An expectation value from energy bounds for an oscillator with a non-polynomial term in two dimensions

(a) A particle in two dimensions has H = −∇² + V with V = 4r² − 6/(1 + r²) (ħ²/2m = 1). E₀ is its lowest energy. Enclose ⟨1/(r² + 1)⟩₀, the average in the eigenstate of energy E₀.
(b) As in (a), with V = 4r² − 10/(1 + r²).

Bounds are rounded outwards (lower ones down, upper ones up). Gaps and percentages come from the rounded numbers as printed.

(a) The ground state has no node, so work among radial states. Here ∇²ψ = ψ″ + ψ′/r, with weight r. Put y = 1/(1 + r²) ∈ (0, 1], so that y′ = −2ry², r² = 1/y − 1 and V = 4/y − 4 − 6y.

If H + λO ≥ e, then E₀ + λ⟨O⟩₀ ≥ e. With an upper bound on E₀, each sign of λ bounds ⟨O⟩₀ from one side. Here O = y. Take ψ = (1 − 2y/3)φ with φ = y³, so that ψ′/φ = r(16y²/3 − 6y). Averaging over the normalized φ², ⟨yⁿ⁺¹⟩/⟨yⁿ⟩ = (n + 5)/(n + 6), so ⟨1/y⟩ = 5/4, ⟨y⟩ = 5/6, ⟨y²⟩ = 5/7, ⟨y³⟩ = 5/8 and ⟨y⁴⟩ = 5/9. Then
  norm = ⟨1 − 4y/3 + 4y²/9⟩ = 1 − 10/9 + 20/63 = 13/63
  kinetic = ⟨36y − 100y² + 832y³/9 − 256y⁴/9⟩ = 30 − 500/7 + 520/9 − 1280/81 = 310/567
  potential = ⟨4/y − 28/3 + 10y/9 + 56y²/9 − 8y³/3⟩ = 5 − 28/3 + 25/27 + 40/9 − 5/3 = −17/27
and E₀ ≤ (310/567 − 17/27)/(13/63) = −47/117 < −0.401.

For real W(r), integrating ‖ψ′ + Wψ‖² by parts gives H = A†A + U, with A = d/dr + W and U = V + div W − W², where div W = W′ + W/r. As A†A ≥ 0, H ≥ inf U, and a number lies under U if the difference can be written with no negative term.

With λ = 5, V becomes 4/y − 4 − y. For W = r(2 + y/6 − 3y²/100),
  div W = 4 + 59y²/150 − 3y³/25 and W² = 4/y − 10/3 − 683y/900 + 37y²/450 + 109y³/10000 − 9y⁴/10000
  U = 10/3 − 217y/900 + 14y²/45 − 1309y³/10000 + 9y⁴/10000
  U − 6626/2025 = (y − 2/3)²[(1 − y)(161/1250 − 9y/10000) + 101/11250] + 4y/16875 ≥ 0
so H + 5O ≥ 6626/2025 > 3.272. Hence ⟨O⟩₀ ≥ (6626/2025 + 47/117)/5 > 0.734.

With λ = −5, V becomes 4/y − 4 − 11y. For W = r(2 + 7y/4 − 21y²/50),
  div W = 4 + 217y²/50 − 42y³/25 and W² = 4/y + 3 − 2247y/400 − 1141y²/400 + 1029y³/625 − 441y⁴/2500
  U = −3 − 2153y/400 + 2877y²/400 − 2079y³/625 + 441y⁴/2500
  U + 869/200 = (y − 2/3)²[(1 − y)(7287/2500 − 441y/2500) + 19/1250] + (1/16)(y − 4/5)² + (1/360 − 59y/30000) ≥ 0
so H − 5O ≥ −869/200 = −4.345. Hence ⟨O⟩₀ ≤ (−869/200 + 47/117)/(−5) < 0.789.

So 0.734 ≤ ⟨1/(r² + 1)⟩₀ ≤ 0.789, a gap of 33% of the observable's standard deviation (0.166). Numerically (uncertified) ⟨1/(r² + 1)⟩₀ ≈ 0.7613. On the same scale the lower bound misses it by 16%, and the upper by 17%.

(b) Put y = 1/(1 + r²) ∈ (0, 1], so that y′ = −2ry², r² = 1/y − 1 and V = 4/y − 4 − 10y.

Take ψ = (1 − 3y/4)φ with φ = y^(7/2), so that ψ′/φ = r(27y²/4 − 7y). Averaging over the normalized φ², ⟨yⁿ⁺¹⟩/⟨yⁿ⟩ = (n + 6)/(n + 7), so ⟨1/y⟩ = 6/5, ⟨y⟩ = 6/7, ⟨y²⟩ = 3/4, ⟨y³⟩ = 2/3 and ⟨y⁴⟩ = 3/5. Then
  norm = ⟨1 − 3y/2 + 9y²/16⟩ = 1 − 9/7 + 27/64 = 61/448
  kinetic = ⟨49y − 287y²/2 + 2241y³/16 − 729y⁴/16⟩ = 42 − 861/8 + 747/8 − 2187/80 = 33/80
  potential = ⟨4/y − 10 − 7y/4 + 51y²/4 − 45y³/8⟩ = 24/5 − 10 − 3/2 + 153/16 − 15/4 = −71/80
and E₀ ≤ (33/80 − 71/80)/(61/448) = −1064/305 < −3.488. That decimal is used below.

With λ = 6, V becomes 4/y − 4 − 4y. For W = r(2 + 33y/50 − 27y²/200),
  div W = 4 + 159y²/100 − 27y³/50 and W² = 4/y − 34/25 − 6861y/2500 − 369y²/5000 + 7857y³/40000 − 729y⁴/40000
  U = 34/25 − 3139y/2500 + 8319y²/5000 − 29457y³/40000 + 729y⁴/40000
  U − 419/400 = (y − 2/3)²[(1 − y)(6939/10000 − 729y/40000) + 851/120000] + (1/192)(y − 32/75)² ≥ 0
so H + 6O ≥ 419/400 > 1.047. Hence ⟨O⟩₀ ≥ (419/400 + 3.488)/6 = 9071/12000 > 0.755.

With λ = −6, V becomes 4/y − 4 − 16y. For W = r(2 + 9y/5),
  div W = 4 + 18y²/5 and W² = 4/y + 16/5 − 99y/25 − 81y²/25
  U = −16/5 − 301y/25 + 171y²/25
  U + 17/2 = 53/10 − 301y/25 + 171y²/25 = (171/25)(y − 301/342)² + 29/17100 ≥ 0
so H − 6O ≥ −17/2 = −8.5. Hence ⟨O⟩₀ ≤ (−17/2 + 3.488)/(−6) = 1253/1500 < 0.836.

So 0.755 ≤ ⟨1/(r² + 1)⟩₀ ≤ 0.836, a gap of 51% of the observable's standard deviation (0.158). Numerically (uncertified) ⟨1/(r² + 1)⟩₀ ≈ 0.7810. On the same scale the lower bound misses it by 16%, and the upper by 35%.